Carrying a lower bound's operators from one geometry to the next: 8 electrons in 6 orbitals of triplet carbonyl fluoride with its O–C bond stretched to 2.00 Å

Triplet carbonyl fluoride (CF₂O, SMILES O=C(F)F, with its heavy atoms numbered from the left), with its O–C bond stretched from 1.29 to 2.00 Å. We keep 8 electrons in 6 localized ROHF/6-31G orbitals of the triplet, and freeze the other 24. Filled in the mean field: 1 = sp(C), 2 = s(O), 3 = p(O). Half filled: 4 = pz(O), 5 = p′(O). Empty: 6 = p(C).

Let a_p and b_p remove an up and a down electron from orbital p, and E_pq = a_p†a_q + b_p†b_q. Then H = Σ h_pq E_pq + ½ Σ (pq|rs) (E_pq E_rs − δ_qr E_ps) is defined by these rounded integrals, with h_pq = h_qp and (pq|rs) = (qp|rs) = (rs|pq). Any others are set to zero. That can drop small repulsion integrals, apart from their mean field, which we add to h. With that and the rounding, this H is only a model of the active space. Energies are in millihartree.
h11 = −3216, h22 = −5411, h33 = −4715, h44 = −4809, h55 = −4659, h66 = −2599, h12 = −94, h13 = 34, h15 = −542, h16 = 166, h23 = 29, h25 = −113, h26 = −192, h35 = −3, h36 = 269, h56 = −356
(11|11) = 655, (11|22) = 319, (11|33) = 314, (11|44) = 312, (11|55) = 361, (11|66) = 539, (22|22) = 797, (22|33) = 756, (22|44) = 780, (22|55) = 744, (22|66) = 287, (33|33) = 774, (33|44) = 719, (33|55) = 688, (33|66) = 289, (44|44) = 825, (44|55) = 710, (44|66) = 281, (55|55) = 756, (55|66) = 317, (66|66) = 580
(12|12) = 11, (15|15) = 59, (16|16) = 80, (23|23) = 153, (24|24) = 159, (25|25) = 148, (26|26) = 11, (34|34) = 40, (35|35) = 37, (36|36) = 18, (45|45) = 39, (56|56) = 26
(11|15) = −81, (11|16) = −23, (11|23) = −14, (11|25) = 53, (11|36) = 28, (11|56) = −21, (22|15) = 119, (22|16) = −22, (22|26) = 42, (22|36) = −71, (22|56) = 86, (33|15) = 106, (33|16) = −24, (33|26) = 38, (33|36) = −71, (33|56) = 77, (44|15) = 111, (44|16) = −21, (44|26) = 42, (44|36) = −66, (44|56) = 82, (55|15) = 108, (55|16) = −15, (55|26) = 37, (55|36) = −57, (55|56) = 83, (66|15) = −63, (66|16) = −23, (66|23) = −25, (66|25) = 40, (66|35) = −10, (66|36) = 35, (66|56) = −28
(12|25) = 36, (13|16) = 12, (13|35) = 10, (14|45) = 10, (15|16) = −14, (15|26) = 12, (15|36) = −22, (15|56) = 32, (16|23) = 10, (16|56) = −20, (23|26) = −21, (24|46) = 13, (25|26) = 20, (26|56) = 10, (36|56) = −15

E₀ is the lowest energy of this finite-basis H for 8 electrons with total spin 1. ⟨H⟩ is linear in the moments γ_pq = ⟨E_pq⟩ and Γ(pq|rs) = ⟨E_pq E_rs⟩ − δ_qr γ_ps, the spin-free one- and two-electron reduced density matrices (RDMs). As H is real, we can take the state to be real, with γ_pq = γ_qp and Γ(pq|rs) = Γ(rs|pq) = Γ(qp|sr). Minimizing ⟨H⟩ over all values of the moments that meet a chosen set of necessary conditions is a semidefinite program, and gives a lower bound (the variational 2-RDM method, or bootstrap).

Our operators are the excitations E_pq, the triplet excitations M_pq = √6 b_p†a_q, the singlet pairs S_pq = b_q a_p + b_p a_q, the triplet pairs T_pq = √6 a_q a_p, the hole pairs S† and T†, and c_p = √2 a_p and c†. The square roots only clear fractions. Averaging a state over all directions of its spin leaves γ and Γ unchanged, so we always do so, for trial states too. Then γ and Γ determine the averages of our operators' products. Normal ordering gives
⟨E_pq†E_rs⟩ = δ_pr γ_qs + Γ(qp|rs)
⟨M_pq†M_rs⟩ = 3δ_pr γ_qs − Γ(qp|rs) − 2Γ(qs|rp)
⟨T_pq†T_rs⟩ = Γ(pr|qs) − Γ(ps|qr)
For holes, add 2δ_pq w_rs + 2δ_rs w_pq − δ_ps w_rq − δ_rq w_ps to each Γ(pq|rs), where w = δ − γ.

The N-representability conditions that we impose are:
- Sum rules, two for the number of electrons and one for the total spin: Σ γ_pp = 8, Σ_r Γ(pq|rr) = 7γ_pq and Σ Γ(pq|qp) = −20.
- Box bounds: 0 ≤ γ_pp ≤ 2, 0 ≤ Γ(pp|qq) ≤ 4, and any other γ is within ±1 and Γ within ±2.
- ⟨A†A⟩ ≥ 0 for each single operator A above.
- The square O†O has ⟨O†O⟩ ≥ 0 for every real combination O of the operators in a chosen basis, so that their moment matrix ⟨A†B⟩ is positive semidefinite. It has a block for each type of operator, and the constant 1 counts as type E. Complete blocks give the P (S, T), Q (S†, T†) and G (E, M) conditions.

This H is small enough to diagonalize, so we do that first. To make a trial state, we take the main kets of the exact lowest state, and optimize and round their amplitudes. This trial state, which we don't normalize, gives an upper bound. In its kets, pq creates the singlet pair a_p†b_q† + a_q†b_p†, pp creates a_p†b_p†, and a lone p creates a_p†.
ψ = 100|11 22 33 4 5⟩ − 20|15 22 33 4 6⟩ − 12|11 22 33 4 6⟩ + 12|11 22 55 3 4⟩ − 11|22 33 66 4 5⟩ + 11|22 36 55 1 4⟩ + 10|22 33 55 1 4⟩ − 9|16 22 33 4 5⟩ − 5|11 22 35 4 6⟩ + 4|16 22 55 3 4⟩ + 4|22 33 66 1 4⟩ − 3|22 33 45 1 6⟩ + 2|11 22 56 3 4⟩ − 2|22 33 55 4 6⟩ − 2|22 55 66 3 4⟩ + |11 22 66 3 4⟩ − |11 22 66 4 5⟩ − |11 33 45 2 6⟩ + |11 33 55 4 6⟩ − |26 33 55 1 4⟩
Its energy is U ≈ −21286.976, and its correlation energy, counted from its first ket, is 25. The orbitals hold 1.91, 2.00, 1.97, 1.00, 1.02 and 0.10 electrons. By the gap we mean U minus the lower bound, and by a gain or loss a rise or fall of the lower bound. We also solve with complete blocks beforehand, and use that bound and E₀ to judge our progress and decide when to stop.

We start from the 90 operators that come nearest to annihilating ψ, and add 6 by a quick search that, after each solve, takes the candidate with the highest estimated gain per operator. That gives this basis:
Block E: all but E22, E33, E41, E42, E43, E52, E53, E55, E61, E62, E63 and E65
Block M: all but M41, M42, M43, M44, M45, M51, M53, M54, M55, M61, M62, M63, M64 and M65
Block S: S16, S26, S36, S44, S45, S46, S55, S56, S66
Block S†: all but S46† and S56†
Block T: T16, T26, T36, T46, T56
Block T†: all but T45†, T46† and T56†
Block c: c6
Block c†: c1†, c2†, c3†
The bound is then −21342.7.

At each step we look for single operators or small groups that would rule out the current minimizer, and shortlist them, mainly by cheap estimates that use ψ. We try each candidate by solving again, and keep the one that raises the bound most per operator. Those that we show or work through are picked afterwards: the winner, and a sample that favours large gains and violations. Choices are made before rounding, and ties or very near ties are broken arbitrarily. Gains, losses and computed bounds follow from the rounded gaps, so a very small gain or loss shows as zero. Moments, matrix entries, weights and other diagnostics are each rounded from unrounded values, so they can disagree in the last digits, or show as zero when small. Numbers are computed in floating point unless they are called proved. Proved bounds are rounded outwards, and the windows between them come from the printed numbers, as do percentages. By the minimizer we mean the optimal moments, taken near their analytic centre if they aren't unique.

In tables, O combines the new operators, and perhaps some already in the basis, so that its square has a negative average at the minimizer.

Steps 1 to 4, showing only what we keep:
step | gap | add | O | ⟨O†O⟩ | in ψ | gain
1 | 55.7 | S56† | S15† + 0.8 S56† | −1.1 | 0.27 | 17.5
2 | 38.2 | T56† | T13† − T16† − 0.7 T56† | −0.82 | 0.79 | 7.9
3 | 30.3 | S35 | S66 − 0.5 S35 | −0.31 | 0.28 | 4.2
4 | 26.10 | M61 | M16 + 0.7 M15 − 0.6 M13 − 0.2 M61 | −0.15 | 0.15 | 3.35

The dual solution is a certificate: it writes ⟨H⟩ as the bound plus nonnegative terms, such as weighted squares. A term's slack is its value in ψ, so the slacks add up to the gap and show where the bound, or ψ, falls short. In a tight certificate, an operator's square can therefore have a large weight only if the operator nearly annihilates ψ. A certificate's split into squares isn't unique, so squares that we quote in different places can come from different splits. If a square averages to −v at the minimizer, forcing it up to zero should raise the bound by about kv²/2, where k is its stiffness. A new operator often gains more than that, since it allows other squares too. One extra solve gives the stiffness of every square: 1/k = gᵀ(∇²Φ)⁻¹g, where g is the gradient of that average with respect to the independent moments, and Φ = −μ Σ log det is the interior-point solver's barrier, summed over the blocks and scalar inequalities, at the central path's point with μ = gap/200.

Step 5. The gap is 22.75. We try 30 candidates, and show 9.
Slack in each block or other part of the certificate, leaving out any that rounds to zero: E 5.0, M 3.1, S 2.0, S† 8.0, T 0.8, T† 3.9.
Terms with most slack, taking at most one from each block: the square of S11† − 0.74 S15† + 0.56 S33† + 0.47 S25† + … with weight 33 has 6; the square of T15† − T13† + 0.7 T16† + 0.66 T26† + … with weight 12 has 3.6; the square of M16 + 0.95 M15 − 0.76 M13 − 0.37 M23 + … with weight 16 has 2.3.
add | lowest eigenvector of the enlarged matrix | eigenvalue −v | eigenvector's square in ψ | k | kv²/2 | gain
E33 | 0.4 E36 + 0.4 E35 − 0.4 E33 + 0.3 E11 + … | −0.040 | 0.014 | 610 | 0.49 | 0.89
E43 | 0.8 E46 + 0.5 E45 − 0.4 E43 + 0.03 E34 + … | −0.11 | 0.086 | 18 | 0.11 | 0.77
E63 | 0.6 E15 − 0.4 E36 + 0.4 E16 − 0.2 E63 + … | −0.054 | 0.082 | 640 | 0.93 | 2.05
M44 | 0.8 M36 − 0.3 M26 + 0.3 M16 + 0.2 M44 + … | −0.085 | 0.18 | 10 | 0.04 | 0.34
M65 | 0.7 M16 + 0.5 M56 − 0.3 M26 + 0.2 M65 + … | −0.065 | 0.11 | 180 | 0.38 | 0.79
S11, S15, S33 | 0.8 S66 + 0.4 S55 − 0.4 S15 − 0.3 S35 + … | −0.30 | 0.10 | 100 | 4.5 | 5.58
S15 | 0.6 S55 + 0.5 S66 − 0.4 S15 − 0.3 S35 + … | −0.18 | 0.088 | 86 | 1.4 | 1.67
S46† | 0.9 S34† − 0.3 S24† − 0.3 S46† + 0.3 S45† + … | −0.074 | 0.10 | 21 | 0.06 | 0.67
T13, T15 | 0.7 T56 − 0.7 T36 + 0.1 T15 − 0.1 T13 + … | −0.091 | 0.10 | 160 | 0.66 | 0.82
We keep E63, which moves an electron from p(O) to p(C).

Step 6. The gap is 20.70. We try 29 candidates, and show 7.
add | eigenvector | −v | in ψ | k | kv²/2 | gain
E33 | 0.4 E33 − 0.4 E36 + 0.3 E56 − 0.3 E11 + … | −0.034 | 0.015 | 740 | 0.43 | 1.26
E43 | 0.8 E46 − 0.4 E43 + 0.4 E45 + … | −0.18 | 0.12 | 13 | 0.21 | 0.94
E61 | 0.7 E16 + 0.4 E35 − 0.3 E56 + 0.2 E61 + … | −0.048 | 0.024 | 630 | 0.73 | 1.08
M44, M55, M65 | 0.7 M36 + 0.6 M16 + 0.2 M44 − 0.2 M26 + … | −0.24 | 0.25 | 10 | 0.29 | 2.16
S11 | S66 − 0.2 S35 + 0.1 S11 + 0.09 S36 + … | −0.081 | 0.040 | 380 | 1.2 | 1.71
S15 | 0.7 S55 + 0.5 S66 − 0.4 S15 − 0.3 S56 + … | −0.20 | 0.076 | 81 | 1.6 | 2.07
T13, T15 | 0.8 T56 − 0.6 T36 + 0.1 T15 − 0.1 T13 + … | −0.072 | 0.085 | 130 | 0.34 | 0.65
We keep S15, which takes a singlet pair from sp(C) and p′(O). The new certificate has S15 in the square of S66 + 0.99 S16 + 0.86 S55 − 0.39 S15 + …, with weight 7.8, and its cross terms with S15 supply −12 of the coefficient −40 of Γ(16|56) in ⟨H⟩.

Steps 7 to 10, showing only what we keep:
step | gap | add | O | ⟨O†O⟩ | in ψ | gain
7 | 18.63 | S11 | S66 + 0.2 S11 − 0.2 S35 | −0.084 | 0.072 | 2.67
8 | 15.96 | E65 | E15 + 0.3 E65 − 0.2 E63 − 0.06 E11 | −0.034 | 0.028 | 1.05
9 | 14.91 | S46† | S45† + 0.9 S34† − 0.4 S46† | −0.14 | 0.10 | 1.81
10 | 13.10 | E33 | E11 − 0.8 E33 + 0.7 E66 + 0.6 E36 − 0.6 E44 | −0.081 | 0.055 | 1.08

With 10 operators added, the gap is 12.02. We stop here, and accept this gap against the 7.27 that complete blocks would leave. We try removing each operator in turn, and drop 37 that add little. We keep these, with a gap of 12.83:
Block E: all but E14, E22, E24, E34, E41, E42, E43, E52, E53, E54, E55, E61, E62 and E64
Block M: M12, M13, M15, M16, M22, M32, M35, M36, M56, M61, M66
Block S: S11, S15, S16, S35, S36, S55, S56, S66
Block S†: all but S34†
Block T†: T12†, T13†, T15†, T16†, T26†, T36†, T56†

The sum-of-squares certificate for the conditions that we chose, rounded to rational numbers and verified in exact arithmetic, proves E₀ ≥ −21299.81. These are some of its main squares:
weight | operator | slack
243 | E11 + 0.98 E66 − 0.48 E15 − 1.89 + … | 1.4
41 | S66 − 0.21 S15 − 0.19 S56 + 0.17 S11 + … | 0.6
35 | E21 − 0.53 E15 − 0.17 E56 − 0.22 + … | 0.4
16 | M16 + 0.68 M56 + 0.62 M15 − 0.46 M13 + … | 1.4
The sum E11 + E66 counts the electrons in sp(C) and p(C) together, and that number fluctuates much less than its parts: its variance is 0.028 in ψ, against 0.11 for E11 alone.
To see why S66 and S11 go together, note that S66|22 33 66 4 5⟩ = S11|11 22 33 4 5⟩. These kets have amplitudes −11 and 100 in ψ, so they cancel in S66 + 0.11 S11. Its square averages to 0.0074 in ψ, against 0.051 for S66 alone.
Since E21 puts an electron into the nearly full s(O), it nearly annihilates ψ, and its square averages to only 0.0004 there.

With the trial state, we have proved −21299.81 ≤ E₀ ≤ −21286.97, a window of 12.84, or 51% of ψ's correlation energy. Our earlier diagonalization gave E₀ ≈ −21287.98, so the lower bound is off by 11.83 and the upper by 1.01.

The next geometry: 8 electrons in 6 orbitals of triplet carbonyl fluoride with its O–C bond stretched to 2.40 Å. We number each geometry's orbitals to match the last as well as we can, by their names, integrals and mean-field density, and carry each operator over by those numbers. H now has these integrals:
h11 = −2811, h22 = −5313, h33 = −4634, h44 = −4709, h55 = −4705, h66 = −2281, h12 = −38, h13 = 8, h15 = −264, h16 = 168, h23 = 24, h25 = −80, h26 = −109, h35 = 9, h36 = 155, h56 = −174
(11|11) = 676, (11|22) = 251, (11|33) = 248, (11|44) = 246, (11|55) = 268, (11|66) = 550, (22|22) = 795, (22|33) = 763, (22|44) = 781, (22|55) = 776, (22|66) = 225, (33|33) = 789, (33|44) = 727, (33|55) = 722, (33|66) = 225, (44|44) = 827, (44|55) = 739, (44|66) = 221, (55|55) = 817, (55|66) = 236, (66|66) = 583
(15|15) = 15, (16|16) = 88, (23|23) = 155, (24|24) = 159, (25|25) = 158, (34|34) = 40, (35|35) = 40, (36|36) = 5, (45|45) = 41, (56|56) = 7
(11|12) = −4, (11|15) = −53, (11|16) = −7, (11|23) = −12, (11|25) = 38, (11|35) = −5, (11|36) = 18, (11|56) = −16, (22|13) = 4, (22|15) = 58, (22|16) = −26, (22|26) = 23, (22|36) = −40, (22|56) = 44, (33|13) = 4, (33|15) = 53, (33|16) = −27, (33|26) = 21, (33|36) = −42, (33|56) = 40, (44|15) = 55, (44|16) = −25, (44|26) = 23, (44|36) = −38, (44|56) = 42, (55|15) = 60, (55|16) = −25, (55|26) = 21, (55|36) = −36, (55|56) = 46, (66|15) = −41, (66|16) = −7, (66|23) = −16, (66|25) = 29, (66|26) = −4, (66|35) = −6, (66|36) = 20, (66|56) = −17
(12|16) = −4, (12|25) = 17, (13|16) = 6, (13|35) = 4, (14|45) = 4, (15|16) = −9, (15|36) = −6, (15|56) = 7, (16|23) = 7, (16|25) = −6, (16|56) = −12, (23|26) = −11, (24|46) = 6, (25|26) = 11, (25|36) = 4, (36|56) = −4

As before, we first diagonalize H, solve with complete blocks, and make a trial state:
ψ = 200|11 22 33 4 5⟩ − 27|22 33 66 4 5⟩ + 18|11 22 55 3 4⟩ − 9|22 33 56 1 4⟩ + 7|22 36 55 1 4⟩ + 5|22 33 66 1 4⟩ + 4|16 22 33 4 5⟩ − 4|22 33 55 4 6⟩ − 3|11 22 33 4 6⟩ + 3|22 33 55 1 4⟩ − 3|22 55 66 3 4⟩ + 2|16 22 55 3 4⟩ − |11 22 35 4 6⟩ + |11 33 55 4 6⟩ − |11 36 55 2 4⟩ − |12 33 66 4 5⟩ + |16 33 55 2 4⟩
Its energy is U ≈ −20619.691, and its correlation energy, counted from its first ket, is 13.7. The orbitals hold 1.96, 2.00, 1.99, 1.00, 1.01 and 0.04 electrons.

With the same 69 operators, the bound is −20624.42 and the gap is 4.73. This is what removing some of them would lose, for the last H and for this one:
operator | loss before | loss now
E44 | 7.69 | 1.14
M16 | 1.13 | 0.17
M32 | 0.38 | 0.05
S55 | 0.33 | 0.12
S66 | 5.25 | 4.29
S45† | 42.0 | 16.18

Step 1. The gap is 4.73. We try 29 candidates, and show 11.
Slack by part: single operators 0.08, E 1.67, M 0.50, S 0.27, S† 1.35, T† 0.86.
Terms with most slack: the square of E25 + 0.89 E66 + 0.86 E11 − 1.8 + … with weight 47 has 1.0; the square of T12† + 0.47 T16† + 0.46 T26† − 0.26 T13† + … with weight 33 has 0.6; the square of S22† + 0.65 S16† − 0.61 S12† − 0.21 S26† + … with weight 40 has 0.42.
(a) The minimizer has Γ(25|52) = −1.027 (−1.010 in ψ; coefficient 158 in ⟨H⟩, counting every term with this moment). For A = E25, B = E12, C = E63 and D = E62,
⟨A†A⟩ = γ55 + Γ(25|52) = 0.00195
⟨A†B⟩ = Γ(12|52) = 0.00382, ⟨B†B⟩ = γ22 + Γ(12|21) = 0.054
⟨A†C⟩ = Γ(25|36) = −0.0525, ⟨B†C⟩ = Γ(12|36) = −0.001, ⟨C†C⟩ = γ33 + Γ(36|63) = 1.93
⟨A†D⟩ = Γ(25|26) = −0.0280, ⟨B†D⟩ = Γ(12|26) = 0.003, ⟨C†D⟩ = γ23 + Γ(26|63) = 0.00, ⟨D†D⟩ = γ22 + Γ(26|62) = 1.94
So O = A − 0.07B + 0.03C + 0.015D has ⟨O†O⟩ = −0.00014, against 0.0018 in ψ.
Adding E62 would give the enlarged matrix the lowest eigenvalue −0.0014, whose eigenvector's square has stiffness 3900, which suggests a gain of less than 0.01. It gains 0.05.
(b) The minimizer has Γ(36|63) = 0.00 (−0.04 in ψ; coefficient 5 in ⟨H⟩) and Γ(66|66) = 0.050 (0.037 in ψ). For A = M66, B = M33 and C = M35,
⟨A†A⟩ = 3γ66 − 3Γ(66|66) = 0.026
⟨A†B⟩ = −Γ(33|66) − 2Γ(36|63) = −0.082, ⟨B†B⟩ = 3γ33 − 3Γ(33|33) = 0.22
⟨A†C⟩ = −Γ(35|66) − 2Γ(36|65) = 0.057, ⟨B†C⟩ = 3γ35 − 3Γ(33|35) = 0.00, ⟨C†C⟩ = 3γ55 − 2Γ(33|55) − Γ(35|53) = 0.18
So O = A + 0.3B − 0.3C has ⟨O†O⟩ = −0.021, against 0.016 in ψ.
Adding M33 would give eigenvalue −0.027 and stiffness 130, so we expect 0.05. It gains 0.18.
Gains from other candidates: E52 → 0.06; E61 → 0.68; M11 → 0.05; M25 → 0.03; M53 → 0.36; M55 → 0.27; M65 → 0.02; S13 and S33 → 0.07; T23† → 0.17.
We keep E61, which moves an electron from sp(C) to p(C). Note that E16|22 33 66 4 5⟩ = E61|11 22 33 4 5⟩. These kets have amplitudes −27 and 200 in ψ, so they cancel in E16 + 0.14 E61. Its square averages to 0.0015 in ψ, against 0.037 for E16 alone.

Step 2. The gap is 4.05. We try 28 candidates, and show 10.
(a) The minimizer has Γ(36|63) = 0.00 (−0.04 in ψ; coefficient 5 in ⟨H⟩) and Γ(36|65) = −0.036 (−0.006 in ψ; coefficient −8 in ⟨H⟩). For A = M66, B = M33 and C = M35,
⟨A†A⟩ = 3γ66 − 3Γ(66|66) = 0.037
⟨A†B⟩ = −Γ(33|66) − 2Γ(36|63) = −0.078, ⟨B†B⟩ = 3γ33 − 3Γ(33|33) = 0.15
⟨A†C⟩ = −Γ(35|66) − 2Γ(36|65) = 0.054, ⟨B†C⟩ = 3γ35 − 3Γ(33|35) = 0.001, ⟨C†C⟩ = 3γ55 − 2Γ(33|55) − Γ(35|53) = 0.12
So O = A + 0.5B − 0.4C has ⟨O†O⟩ = −0.028, against 0.019 in ψ.
Adding M33 would give eigenvalue −0.034 and stiffness 92, so we expect 0.05. It gains 0.24.
(b) The minimizer has Γ(15|36) = 0.23 (0.06 in ψ; coefficient −12 in ⟨H⟩) and Γ(16|16) = −0.298 (−0.264 in ψ; coefficient 88 in ⟨H⟩). For A = M16, B = M61 and C = M53,
⟨A†A⟩ = 3γ66 − 2Γ(11|66) − Γ(16|61) = 0.154
⟨A†B⟩ = −3Γ(16|16) = 0.90, ⟨B†B⟩ = 3γ11 − 2Γ(11|66) − Γ(16|61) = 5.81
⟨A†C⟩ = −2Γ(15|36) − Γ(16|35) = −0.35, ⟨B†C⟩ = −2Γ(13|56) − Γ(16|53) = −0.06, ⟨C†C⟩ = 3γ33 − 2Γ(33|55) − Γ(35|53) = 2.91
So O = A − 0.15B + 0.1C has ⟨O†O⟩ = −0.024, against 0.024 in ψ.
Adding M53 would give eigenvalue −0.029 and stiffness 1200, so we expect 0.50. It gains 0.63.
(c) The minimizer has Γ(22|33) = 3.90 (3.98 in ψ) and Γ(23|32) = −1.95 (−1.99 in ψ; coefficient 155 in ⟨H⟩). For A = T23† and B = T16†,
⟨A†A⟩ = 6 − 3γ22 − 3γ33 + Γ(22|33) − Γ(23|32) = 0
⟨A†B⟩ = Γ(12|63) − Γ(13|62) = −0.0046, ⟨B†B⟩ = 6 − 3γ11 − 3γ66 + Γ(11|66) − Γ(16|61) = 0.007
So O = A + 0.5B has ⟨O†O⟩ = −0.0029, against 0.0031 in ψ.
Adding T23† would give eigenvalue −0.012 and stiffness 220, so we expect 0.02. It gains 0.07.
Gains from other candidates: E52 → 0.02; E53 → 0.25; E53 and E55 → 0.27; M11 → 0.05; M31 → 0.06; M53 and M55 → 1.17; S33 → 0.06.
We keep M53, which moves an electron from p(O) to p′(O) and flips its spin.

Step 3. The gap is 3.42. We try 24 candidates, and show 8.
Slack by part: single operators 0.07, E 1.10, M 0.58, S 0.23, S† 1.13, T† 0.31.
Terms with most slack: the square of M16 + 0.42 M22 + 0.3 M56 − 0.17 M66 + … with weight 38 has 0.5; the square of E25 + 0.83 E11 + 0.81 E66 − 1.81 + … with weight 37 has 0.5.
add | eigenvector | −v | in ψ | k | kv²/2 | gain
E52 | 0.6 E26 + 0.5 E36 + 0.4 E35 + 0.04 E52 + … | −0.0010 | 0.0049 | 7600 | <0.01 | 0.03
E53 | 0.8 E16 − 0.3 E26 − 0.2 E56 + 0.1 E53 + … | −0.018 | 0.017 | 610 | 0.10 | 0.27
E54 | 0.9 E46 − 0.4 E54 + 0.2 E45 | −0.0078 | 0.015 | 340 | 0.01 | 0.02
M11 | 0.7 M16 − 0.4 M66 − 0.3 M11 − 0.3 M22 + … | −0.0011 | 0.0068 | 2700 | <0.01 | 0.02
M33 | 0.7 M66 − 0.6 M16 + 0.3 M33 − 0.2 M35 + … | −0.010 | 0.0062 | 220 | 0.01 | 0.08
M55 | M16 − 0.2 M35 − 0.1 M61 − 0.1 M55 + … | −0.026 | 0.014 | 880 | 0.30 | 0.54
S33 | 0.9 S66 − 0.3 S56 + 0.1 S11 + 0.03 S33 + … | −0.0041 | 0.0089 | 4500 | 0.04 | 0.09
T23† | 0.7 T23† + 0.4 T16† − 0.3 T13† + 0.3 T15† + … | −0.011 | 0.024 | 590 | 0.04 | 0.07
We keep M55, which flips the spin in p′(O). The new certificate has M55 in the square of M16 + 0.59 M22 + 0.15 M56 − 0.14 M61 − 0.05 M55 + …, with weight 45, and its cross terms with M55 supply 7.3 of the coefficient 14 of Γ(15|56) in ⟨H⟩.

Step 4. The gap is 2.881. We try 28 candidates, and show 10.
add | eigenvector | −v | in ψ | k | kv²/2 | gain
E53 | 0.9 E16 − 0.2 E26 − 0.2 E56 + 0.2 E53 + … | −0.032 | 0.027 | 410 | 0.21 | 0.495
M11 | 0.8 M16 − 0.4 M11 − 0.3 M66 − 0.2 M22 + … | −0.0016 | 0.0062 | 3300 | 0.004 | 0.030
M33 | 0.7 M66 − 0.6 M16 + 0.4 M33 − 0.2 M35 + … | −0.019 | 0.0051 | 140 | 0.025 | 0.114
M63 | 0.9 M16 − 0.4 M66 − 0.2 M22 + 0.022 M63 + … | −0.0012 | 0.0090 | 3700 | 0.003 | 0.012
M65 | M16 − 0.1 M61 + 0.1 M56 + 0.06 M65 + … | −0.0078 | 0.0073 | 5900 | 0.18 | 0.300
S12 | 0.7 S66 − 0.6 S16 + 0.2 S56 − 0.021 S12 + … | −0.00089 | 0.0052 | 14000 | 0.006 | 0.017
S12, S33, S44 | 0.8 S66 − 0.4 S16 + 0.2 S56 − 0.2 S44 + … | −0.0092 | 0.010 | 86 | 0.004 | 0.136
S33 | S66 − 0.2 S56 + 0.1 S11 + 0.04 S33 + … | −0.0058 | 0.012 | 2700 | 0.045 | 0.098
S44 | 0.6 S16 − 0.5 S56 − 0.5 S66 + 0.3 S44 + … | −0.0059 | 0.0066 | 150 | 0.003 | 0.016
T23† | 0.7 T23† − 0.4 T13† + 0.4 T15† + 0.3 T16† + … | −0.012 | 0.025 | 490 | 0.035 | 0.085
We keep E53, which moves an electron from p(O) to p′(O).

With 4 operators added, the gap is 2.386. We stop here, and accept this gap against the 1.344 that complete blocks would leave. We try removing each operator in turn, and drop 9 that add little. We keep these, with a gap of 2.554:
Block E: all but E14, E22, E24, E32, E34, E41, E42, E43, E45, E46, E52, E54, E55, E62 and E64
Block M: M16, M22, M35, M36, M53, M55, M56, M61, M66
Block S: S11, S15, S35, S55, S56, S66
Block S†: all but S34†
Block T†: T12†, T13†, T15†, T16†, T26†, T36†, T56†

The sum-of-squares certificate for the conditions that we chose, rounded to rational numbers and verified in exact arithmetic, proves E₀ ≥ −20622.245. These are some of its main squares:
weight | operator | slack
373 | E11 + 0.98 E66 − 0.21 E15 − 2.04 + … | 0.14
83 | M22 + 0.17 M16 + 0.16 M66 − 0.09 M35 + … | 0.08
44 | M16 − 0.18 M66 + 0.16 M56 − 0.14 M61 + … | 0.29
31 | S66 − 0.25 S56 + 0.15 S11 − 0.13 S15 + … | 0.22
The sum E11 + E66 counts the electrons in sp(C) and p(C) together, and that number fluctuates much less than its parts: its variance is 0.0016 in ψ, against 0.077 for E11 alone.

With the trial state, we have proved −20622.245 ≤ E₀ ≤ −20619.690, a window of 2.555, or 19% of ψ's correlation energy. Our earlier diagonalization gave E₀ ≈ −20619.863, so the lower bound is off by 2.382 and the upper by 0.173.

The next geometry: 8 electrons in 6 orbitals of triplet carbonyl fluoride with its O–C bond stretched to 2.85 Å. H now has these integrals:
h11 = −2537, h22 = −5225, h33 = −4561, h44 = −4629, h55 = −4640, h66 = −2060, h12 = −13, h13 = −12, h15 = −113, h16 = 128, h23 = 26, h25 = −51, h26 = −52, h35 = 8, h36 = 95, h56 = −79
(11|11) = 681, (11|22) = 206, (11|33) = 205, (11|44) = 203, (11|55) = 212, (11|66) = 552, (22|22) = 794, (22|33) = 764, (22|44) = 781, (22|55) = 780, (22|66) = 186, (33|33) = 793, (33|44) = 729, (33|55) = 729, (33|66) = 187, (44|44) = 828, (44|55) = 744, (44|66) = 184, (55|55) = 827, (55|66) = 190, (66|66) = 583
(15|15) = 3, (16|16) = 90, (23|23) = 156, (24|24) = 159, (25|25) = 159, (34|34) = 40, (35|35) = 40, (45|45) = 42
(11|12) = −4, (11|15) = −27, (11|23) = −13, (11|25) = 25, (11|35) = −4, (11|36) = 10, (11|56) = −7, (22|13) = 5, (22|15) = 25, (22|16) = −21, (22|26) = 11, (22|36) = −24, (22|56) = 20, (33|13) = 5, (33|15) = 23, (33|16) = −22, (33|26) = 10, (33|36) = −25, (33|56) = 18, (44|13) = 5, (44|15) = 23, (44|16) = −20, (44|26) = 11, (44|36) = −23, (44|56) = 19, (55|13) = 4, (55|15) = 27, (55|16) = −21, (55|26) = 11, (55|36) = −22, (55|56) = 22, (66|12) = −3, (66|15) = −21, (66|23) = −14, (66|25) = 19, (66|35) = −4, (66|36) = 11, (66|56) = −7
(12|25) = 7, (13|16) = 3, (15|16) = −4, (16|23) = 5, (16|25) = −4, (16|56) = −5, (23|26) = −7, (24|46) = 3, (25|26) = 5

As before, we first diagonalize H, solve with complete blocks, and make a trial state:
ψ = 50|11 22 33 4 5⟩ − 7|22 33 66 4 5⟩ + |22 33 66 1 4⟩
Its energy is U ≈ −20102.761, and its correlation energy, counted from its first ket, is 12.8. The orbitals hold 1.96, 2.00, 2.00, 1.00, 1.00 and 0.04 electrons.

With the same 64 operators, the bound is −20103.342 and the gap is 0.581. This is what removing some of them would lose, for the last H and for this one:
operator | loss before | loss now
E21 | 0.54 | 0.195
E65 | 0.141 | 0.066
M53 | 1.06 | 0.000
S66 | 1.19 | 0.532
S11† | 3.05 | 0.912
S45† | 16.10 | 0.000
T13† | 0.045 | 0.011

We add nothing here, and accept this gap against the 0.324 that complete blocks would leave. We try removing each operator in turn, and drop 9 that add little. We keep these, with a gap of 0.610:
Block E: all but E14, E22, E24, E32, E34, E41, E42, E43, E45, E46, E52, E53, E54, E55, E62 and E64
Block M: M16, M22, M35, M36, M56, M61, M66
Block S: S11, S15, S66
Block S†: all but S14†, S23†, S34† and S45†
Block T†: T12†, T13†, T15†, T16†, T26†, T36†, T56†

The sum-of-squares certificate for the conditions that we chose, rounded to rational numbers and verified in exact arithmetic, proves E₀ ≥ −20103.372. These are some of its main squares:
weight | operator | slack
393 | E66 + E11 − 0.1 E15 − 2.03 + … | 0.10
95 | E16 + 0.51 E21 − 0.21 E25 + 0.15 E61 + … | 0.04
64 | M22 + 0.42 M16 + 0.11 M56 + 0.08 M66 + … | 0.06
42 | S66 + 0.14 S11 − 0.03 S15 | 0.01
The sum E11 + E66 counts the electrons in sp(C) and p(C) together, and that number fluctuates much less than its parts: its variance is 0.00039 in ψ, against 0.077 for E66 alone.

With the trial state, we have proved −20103.372 ≤ E₀ ≤ −20102.761, a window of 0.611, or 4.8% of ψ's correlation energy. Our earlier diagonalization gave E₀ ≈ −20102.970, so the lower bound is off by 0.402 and the upper by 0.209.

Here is a summary, with the gap that each H has if we give it the final basis, or complete blocks:
O–C in Å | gap at first | added | dropped | kept | gap then | with the final basis | with complete blocks
2 | 55.7 | 10 | 37 | 69 | 12.83 | 59.4 | 7.27
2.4 | 4.73 | 4 | 9 | 64 | 2.554 | 20.85 | 1.344
2.85 | 0.581 | 0 | 9 | 55 | 0.610 | 0.610 | 0.324